Is there a complete gap above band 2 of a hexagonal lattice with space group P6₃mc?

An atom in the infinite continuum has H = −∇² + V with

V = −1.5 [sin x − sin y − sin(x − y)] sin z − sin 2z.

The coordinates are the phases bᵢ·r of the cell's reciprocal basis, so ∇² = ∂x² + ∂x∂y + ∂y² + 0.5∂z², with energies in units of ħ²b₁²/2m. Reciprocal vectors G = (h, j, l) have integer entries, and |G|² = h² + hj + j² + 0.5l². Bound Δ = min E₃(k) − max E₂(k), over the whole Brillouin zone of the primitive cell.

Bounds are rounded outwards (lower ones down, upper ones up), and squared distances are rounded up. Percentages and bounds on Δ come from the printed numbers, unless marked “before rounding” or “by slope”.

Term by term V ≥ −(1.5×3 + 1×1) = −5.5, and subdividing the cell proves V ≥ v = −4.31. Treated as separate oscillators (uncertified), the wells give Δ ≈ 1.9.

well at (in units of π) | per primitive cell | V | curvatures κ | quanta √(2κ) | lowest level
(2/3, 4/3, 0.38) | 2 | −4.31 | 1.81, 1.81, 3.19 | 1.90, 1.90, 2.53 | −1.15

Symmetry and time reversal leave 1/24 of the zone, a polyhedron with corners Γ = (0, 0, 0), A = (0, 0, 1/2), M = (1/2, 0, 0), K = (1/3, 1/3, 0), L = (1/2, 0, 1/2) and H = (1/3, 1/3, 1/2), where |k|² ≤ 11/24. Plane waves up to a cutoff give upper bounds. On the rest H(k) ≥ d(G) = (|G| − |k|max)² − 4.31. If every d exceeds 0.1, subtracting Σ V|G⟩⟨G|V/(d − 0.1) over them (Schur) gives a lower matrix, whose levels below 0.1 are lower bounds at every k. Where a coarse search puts the edges, the two matrices give:

G² up to | waves | least d | E₂ at Γ | E₃ at K
2 | 23 | (√3 − 0.677)² − 4.31 ≈ −3.2 | ≤ −0.88, no lower bound | ≤ 0.20, no lower bound
4.5 | 73 | (√5 − 0.677)² − 4.31 ≈ −1.9 | ≤ −1.36, no lower bound | ≤ −0.16, no lower bound
7.5 | 157 | (√8 − 0.677)² − 4.31 ≈ 0.3 | [−2.02, −1.46] | [−1.72, −0.21]
11.5 | 273 | (√12 − 0.677)² − 4.31 ≈ 3.5 | [−1.4761, −1.4724] | [−0.2386, −0.2349]
16 | 443 | (√16.5 − 0.677)² − 4.31 ≈ 7.1 | [−1.47353, −1.47341] | [−0.23658, −0.23622]

With 443 waves, the symmetry points and corners show that Δ ≤ −0.23 + 1.48 = 1.25:

k | levels for V = 0 | lower bands, roughly | E₂ | E₃
Γ | 0, 1/2 (×2) | −1.5 | [−1.48, −1.47] | [−0.05, −0.04]
A | 1/8 (×2), 9/8 (×14) | −1.5 | [−1.49, −1.48] | [−0.04, −0.03]
M | 1/4 (×2), 3/4 (×6) | −1.5 | [−1.48, −1.47] | [−0.23, −0.22]
K | 1/3 (×3) | −1.5 | [−1.48, −1.47] | [−0.24, −0.23]
L | 3/8 (×4) | −1.5 | [−1.49, −1.48] | [−0.20, −0.18]
H | 11/24 (×6) | −1.5 | [−1.48, −1.47] | [−0.19, −0.18]

In between, use that H(k) − |k|² is affine in k. Cut the domain into eight cells and freeze the two lowest states of each centre. Their top Ritz value is at least E₂ and convex in k, so the corners prove E₂ ≤ −1.36:

corners (worst 6 cells) | top Ritz value there
Γ, A, L, (1/6, 1/6, 1/4) | −1.38, −1.43, −1.36, −1.45
(1/6, 1/6, 1/4), A, L, H | −1.45, −1.37, −1.42, −1.40
Γ, M, (1/4, 0, 1/4), (1/6, 1/6, 1/4) | −1.40, −1.40, −1.46, −1.45
Γ, M, (1/6, 1/6, 0), (1/6, 1/6, 1/4) | −1.40, −1.40, −1.46, −1.45
(1/6, 1/6, 1/4), M, K, H | −1.43, −1.42, −1.44, −1.41
(1/6, 1/6, 1/4), M, L, H | −1.43, −1.41, −1.44, −1.42

For E₃, cut the domain afresh, and in each cell add to the lower matrix a large multiple of the projector on the centre's two lowest states. That has rank two, so the least eigenvalue μ is still at most E₃. For any point c, μ − |k − c|² is concave in k, so its least value at the corners bounds the whole cell. With rounded entries this gives E₃ ≥ −0.31:

corners (worst 6 cells) | μ there | c | squared distance to c | least difference
Γ, M, L, (1/6, 1/6, 1/4) | −0.15, −0.26, −0.24, −0.17 | (0.36, 0, 0.21) | 0.16, 0.05, 0.07, 0.04 | −0.31
(1/6, 1/6, 1/4), A, L, H | −0.17, −0.14, −0.23, −0.23 | (0.26, 0.17, 0.5) | 0.05, 0.15, 0.05, 0.05 | −0.29
Γ, M, (1/6, 1/6, 0), (1/6, 1/6, 1/4) | −0.11, −0.28, −0.18, −0.17 | (0.42, 0, 0) | 0.18, 0.01, 0.05, 0.09 | −0.29
(1/6, 1/6, 0), M, K, (1/6, 1/6, 1/4) | −0.19, −0.24, −0.26, −0.18 | (0.39, 0.21, 0) | 0.07, 0.04, 0.02, 0.10 | −0.28
(1/6, 1/6, 1/4), M, K, H | −0.19, −0.23, −0.25, −0.20 | (0.4, 0.21, 0.15) | 0.08, 0.05, 0.03, 0.08 | −0.28
(1/6, 1/6, 1/4), M, L, H | −0.19, −0.23, −0.20, −0.21 | (0.42, 0.15, 0.23) | 0.07, 0.05, 0.06, 0.07 | −0.28

Conversely, E₂ ≥ −1.47353 at Γ and E₃ ≤ −0.23622 at K, so Δ ≤ 1.23731. The slack is the distance to that, as a share of its size. Now bisect the worst cell repeatedly, each half keeping its parent's bound if that is better. Here the corner values and distances aren't rounded. For comparison, the last column uses only that √(E + 4.31) has slope at most 1 in k, with at least as many cells.

cells | max E₂ ≤ | min E₃ ≥ | Δ ≥ | slack | time | Δ ≥, by slope
3 + 3 | −1.29 | −0.33 | 0.96 | 22% | 1.7 s | −1.85
8 + 8 | −1.36 | −0.30 | 1.06 | 14% | 5.8 s | −1.18
40 + 40 | −1.442 | −0.246 | 1.196 | 3.3% | 31 s | −0.13
200 + 200 | −1.4655 | −0.2366 | 1.2289 | 0.68% | 150 s | 0.51
800 + 200 | −1.4716 | −0.2366 | 1.2350 | 0.19% | 230 s | 0.79

So 1.2350 ≤ Δ ≤ 1.23731, and the gap is complete. Before rounding, the cutoff's uncertainty in the two levels behind the upper bound makes up 21% of this interval. The cells that could still hold the edges are too spread out to locate them. The oscillator estimate is about 1.5 times the gap.

The same proof at other depths gives:

V scaled by | max E₂ | min E₃ | Δ
0.25 | [0.25, 0.26] | [0.30, 0.31] | [0.04, 0.06]
0.5 | [−0.24, −0.22] | [0.20, 0.21] | [0.42, 0.45]
0.75 | [−0.82, −0.81] | [0.03, 0.04] | [0.84, 0.86]
1 | [−1.47353, −1.4716] | [−0.2366, −0.23622] | [1.2350, 1.23731]